21 spin-polarized electrons on Haldane's sphere at 2l = 35 with V₁ and V₃ repulsion

N = 21 spin-polarized electrons share the 36 orbitals of one Landau level on a sphere, a finite shell with l = 35/2. That is one flux quantum below the value 2l = (5/3) N + 1 of Jain's ν = 3/5 state. With n_m the number of pairs of angular momentum 2l − m (m odd), and Haldane's pseudopotentials V_m as coefficients,
H = n₁ + 0.25 n₃.
Bound the ground-state energy E.

Bounds are rounded outwards (lower ones down, upper ones up), and the certificate's constant down. Gaps come from the printed numbers, and the shares of the excess are rounded to sum to 100%.

The 18 numbers n_m ≥ 0 sum to 210. Spread evenly over the pair states they give 28.42, the mean energy of all 5.6×10⁹ states. The occupations 011111100000001111111111000000111110 of the L_z orbitals give E ≤ 23.34. An unrestricted determinant (0.4 s) gives E ≤ 22.62. Gaps to the best upper bound are given as shares of the 5.80 gained below that mean.

Minimizing ⟨H⟩ over mean n_m, under conditions that every state obeys, bounds E from below. The rank-k density multipole has the square G_k = 21 + 2 Σ R_k(m) n_m ≥ 0, where the 6j symbol in R_k(m) = 36(−1)^m{35/2 35/2 35−m; 35/2 35/2 k} makes it a polynomial in x = (35 − m)(36 − m)/647.5 − 1: R₁ = x, R₂ = (3885 x² + 6 x − 1295)/2584. The 15 holes form h_m = n_m − (1/6) w_m ≥ 0 pairs in a channel of w_m states, so n₁ ≥ 23/2, n₃ ≥ 65/6, n₅ ≥ 61/6 and so on.
The G_k with k ≤ 2 leave the bound at the trivial 0.
With G₁, …, G₃ alone, the minimum 5.57 has n₃ ≈ 22.29, n₅ ≈ 85.72, n₁₉ ≈ 72.51 and n₂₁ ≈ 29.47, where R₃ ≈ −0.317, −0.450, 0.385, 0.246 and G₁ = G₂ = G₃ = 0. Dually, with rounded multipliers, every V_m ≥ 0.0825 + 0.3586 R₁ + 0.4392 R₂ + 0.3221 R₃, and Σ R_k n_m ≥ −10.5, so E ≥ 210·0.0825 − 10.5·1.1199 ≥ 5.56.
With G₁, …, G₄ alone, the minimum 13.75 has n₃ ≈ 55.03, n₅ ≈ 30.78, n₁₅ ≈ 96.57, n₁₇ ≈ 5.50 and n₃₅ ≈ 22.13, where R₄ ≈ −0.434, −0.194, −0.015, −0.240, 1.000 and G₁ = G₂ = G₃ = G₄ = 0. Dually, again with rounded multipliers, every V_m ≥ 0.1389 + 0.4083 R₁ + 0.5020 R₂ + 0.3956 R₃ + 0.1629 R₄, so E ≥ 210·0.1389 − 10.5·1.4688 ≥ 13.74.
With G₁, …, G₅ alone, the minimum 17.82 has n₁ ≈ 17.82, n₅ ≈ 74.35, n₁₃ ≈ 18.89, n₁₅ ≈ 62.55, n₂₅ ≈ 9.90 and n₂₇ ≈ 26.49, where R₅ ≈ −0.309, 0.202, −0.321, −0.328, 0.352, 0.117 and G₁ = G₂ = G₃ = G₄ = G₅ = 0.
With G₁, …, G₈ alone, the minimum 17.90 has n₁ ≈ 11.93, n₃ ≈ 23.90, n₅ ≈ 47.78, n₁₃ ≈ 78.53, n₂₃ ≈ 11.54, n₂₅ ≈ 34.34 and n₃₅ ≈ 1.99, where R₈ ≈ −0.414, 0.335, −0.176, −0.050, 0.187, −0.157, 1.000 and G₁ = G₂ = G₃ = G₄ = G₅ = G₈ = 0.
Each row gives the bound, and the multipole that its minimum violates most, both from unrounded n_m.
conditions | E ≥ | gap | worst multipole | time
G_k, k ≤ 2 | 0.00 | 390% | G₃ = −193 | <1 ms
G_k, k ≤ 3 | 5.57 | 294% | G₄ = −114 | 1 ms
G_k, k ≤ 4 | 13.75 | 153% | G₅ = −104 | 2 ms
G_k, k ≤ 5 | 17.82 | 83% | G₈ = −82 | 2 ms
G_k, k ≤ 6 | 17.82 | 83% | G₈ = −82 | 3 ms
G_k, k ≤ 8 | 17.90 | 81% | G₉ = −60 | 4 ms
G_k, k ≤ 10 | 18.24 | 76% | G₁₈ = −12 | 5 ms
G_k, k ≤ 12 | 18.24 | 76% | G₁₈ = −12 | 7 ms
G_k, k ≤ 16 | 18.25 | 75% | G₁₈ = −19 | 10 ms
G_k, k ≤ 20 | 18.47 | 72% | G₂₆ = −3.6 | 40 ms
G_k, k ≤ 28 | 18.49 | 71% | G₃₄ = −1.2 | 70 ms
G_k, k ≤ 35 | 18.50 | 71% | all ≥ 0 | 90 ms
all G_k, holes | 18.81 | 66% | all ≥ 0 | 80 ms

A rounded certificate for the full linear program subtracts
0.2462 G₁ + 0.3026 G₂ + 0.2509 G₃ + 0.1394 G₄ + 0.0418 G₅ + 0.0073 G₁₅ + 0.0089 G₁₆ + 0.0033 G₁₇ + 0.0002 G₁₉ + 0.0002 G₂₉ + 0.0289 h₇ + 0.0283 h₉ + 0.0069 h₁₉ + 0.0044 h₂₁ + 0.0014 h₃₁ + 0.006 h₃₃ + 0.0109 h₃₅
from H, leaving the constant −20.42414 and pair energies ≥ 0.18677. So E ≥ 210·0.18677 − 20.42414 ≥ 18.79. The best trial state's excess of 3.83 over that sits, by unrounded values, in G₃ (28%), G₄ (23%), G₂ (18%), G₅ (9%), h₇ (6%) and G₁ (5%), with the other 11% in smaller terms. The unrounded certificate, which isn't printed, proves the stronger 18.81.

For cubic O, O†O + OO† has no three-body part, so it constrains the n_m too. Its positivity for O = a†a†a† (T1: 48 blocks up to 6×6, 0.1 s) gives 19.70 (gap 50%). Adding O = a†a†a (T2: 52 blocks up to 18×18, 0.5 s) gives 20.53 (gap 36%). In all, 20.53 ≤ E ≤ 22.62, with the lower bound from the run with T2, whose own certificate isn't printed.

The mean n_m for m ≤ 19 at each optimum, and the structure factor from all the unrounded n_m (uncertified):
m | x | spread evenly | linear program | + T1, T2 | best trial
1 | 0.84 | 23.00 | 11.65 | 13.46 | 16.39
3 | 0.63 | 21.67 | 28.69 | 28.28 | 24.92
5 | 0.44 | 20.33 | 32.97 | 23.87 | 23.31
7 | 0.25 | 19.00 | 9.50 | 16.87 | 17.37
9 | 0.08 | 17.67 | 8.83 | 15.11 | 15.59
11 | −0.07 | 16.33 | 17.66 | 16.05 | 16.63
13 | −0.22 | 15.00 | 20.60 | 17.02 | 17.02
15 | −0.35 | 13.67 | 23.78 | 15.34 | 15.38
17 | −0.47 | 12.33 | 10.20 | 13.29 | 12.68
19 | −0.58 | 11.00 | 5.50 | 10.83 | 10.32
G_k/21 for k = 1, …, 12, linear program: 0, 0, 0, 0, 0, 1.13, 2.61, 0.27, 0.21, 0.78, 0.51, 0.66.
+ T1, T2: 0.00, 0.02, 0.06, 0.14, 0.32, 1.10, 1.25, 0.85, 0.70, 0.61, 0.52, 0.42.
Best trial: 0.04, 0.11, 0.20, 0.30, 0.39, 0.81, 1.11, 0.59, 0.57, 0.56, 0.52, 0.47.

Adding ⟨H⟩ ≤ 22.62 and extremizing each quantity proves that every ground state has 12.81 ≤ ⟨n₁⟩ ≤ 19.03, 14.37 ≤ ⟨n₃⟩ ≤ 32.71, 2.16 ≤ ⟨G₇⟩ ≤ 42.76 and G₁ ≤ 8.82. As L(L + 1) = 323.75 G₁, its angular momentum is L ≤ 105/2, out of a possible 315/2.